Lower bounds from spin-reflection positivity for a Möbius ladder with 4 rungs in the attractive Hubbard model

The eight sites have one orbital each, and the 12 bonds are 1–2–…–8, 1–5, 1–8, 2–6, 3–7 and 4–8. The Hamiltonian is H = −t Σ hᵢⱼ + U Σ nᵢ↑nᵢ↓, where hᵢⱼ = Σσ (c†ᵢσ cⱼσ + h.c.) hops along a bond. Here t = 1 and U = −4, so energies are in units of t.

E(N) is the lowest energy of this finite lattice model with N electrons. We certify E(8) and its even neighbours.

Bounds are rounded outwards (lower ones down, upper ones up), unless marked ≈. Differences and percentages come from the printed numbers, and errors marked < are rounded up.

Every multiplet of 8 electrons has a state with four of each spin. Its amplitudes form a 70×70 matrix W, indexed by the up and down occupations a and b. H acts as L(W) = TW + WT + D∘W, where T is the one-body operator for four spinless fermions, ∘ multiplies entries and D(a, b) = −4a·b. So D is minus a Gram matrix.

Replacing a Hermitian W by |W| can't raise that term and changes no other, so some lowest state has W₀ ⪰ 0 (Lieb). If W ≻ 0 and L(W) ⪰ eW, then E(8) tr(W₀W) = tr(W₀L(W)) ≥ e tr(W₀W). This matrix form of Barta's bound needs only 70×70 factorizations for 4,900 amplitudes. The one-electron levels are −3, −1 (twice), −0.414 (twice), 1 and 2.414 (twice). W = 1 has L(W) = 2T − 16, so the lowest four give e ≈ 2×(−5.414) − 16 = −26.828. The best determinant found gives −20.39943 and a converged Lanczos vector −21.61390. Errors below are measured from the latter, as shares of the correlation energy between the two, 1.21447.

The matrix exp(−βT) is a number-projected BCS state, and multiplying its entries by exp(−gD), a Gutzwiller factor, keeps it positive. With tr W² = 1 and δ = 10⁻⁷ added to the diagonal, the largest e and the Rayleigh quotient bracket E(8) (a dash is below −100):

β | g = 0 | g = 0.05 | g = 0.1 | g = 0.2 | g = 0.3
0.3 | [−22.8, −20.90] | [−23.3, −20.5] | [−23.7, −20.0] | [−24.5, −19.0] | [−25.2, −18.1]
0.5 | [−39, −21.33] | [−22.39, −21.36] | [−22.61, −21.13] | [−23.6, −20.2] | [−24.4, −19.1]
0.7 | [−90, −21.09] | [−30.0, −21.47] | [−22.03, −21.50] | [−23.0, −20.85] | [−23.9, −19.7]
1.5 | [–, −20.1] | [−51, −20.94] | [−29.6, −21.40] | [−24.2, −21.39] | [−23.8, −20.5]
3 | [–, −19.6] | [−63, −20.5] | [−36, −21.09] | [−29.0, −21.30] | [−27.7, −20.63]
10 | [–, −19.3] | [−92, −20.2] | [−57, −20.84] | [−55, −21.15] | [−57, −20.5]

The best lower bound here, at β = 0.7 and g = 0.1, errs by 34%, and the best upper bound, at the same point, by 9.4%. Lanczos vectors grown from W = 1 needn't be positive, so δ is tuned for their lower bounds.

steps | least eigenvalue of W | δ | E(8) ≥ | error | E(8) ≤ | error
4 | −0.005 | 0.1 | −22.87 | 103% | −21.350 | 22%
8 | 0.005 | 0.01 | −21.86 | 20% | −21.6101 | 0.31%
12 | 0.006 | 0.001 | −21.704 | 7.4% | −21.61382 | 0.0066%
16 | 0.006 | 10⁻⁴ | −21.6185 | 0.38% | −21.61390 | <0.0009%

After 44 Lanczos steps, W's eigenvalues begin 0.508, 0.508, 0.333, 0.333 and 0.226. With δ = 10⁻⁷ it proves −21.61391 ≤ E(8) ≤ −21.61390, in 0.01 s. Other sectors go the same way.

N | size of W | free electrons | E(N) ≥ | E(N) ≤ | E(N) − E(N − 2)
2 | 8 | −6.000 | −7.0037 | −7.0036 | –
4 | 28 | −8.000 | −12.2176 | −12.2175 | [−5.2140, −5.2138]
6 | 56 | −10.000 | −17.0757 | −17.0756 | [−4.8582, −4.8580]
8 | 70 | −10.828 | −21.6140 | −21.6139 | [−4.5384, −4.5382]
10 | 56 | −11.656 | −25.9090 | −25.9089 | [−4.2951, −4.2949]
12 | 28 | −9.656 | −28.8584 | −28.8583 | [−2.9495, −2.9493]

So at N = 8 the next pair costs 0.2431 to 0.2435 more than the last, against 0.000 for free electrons.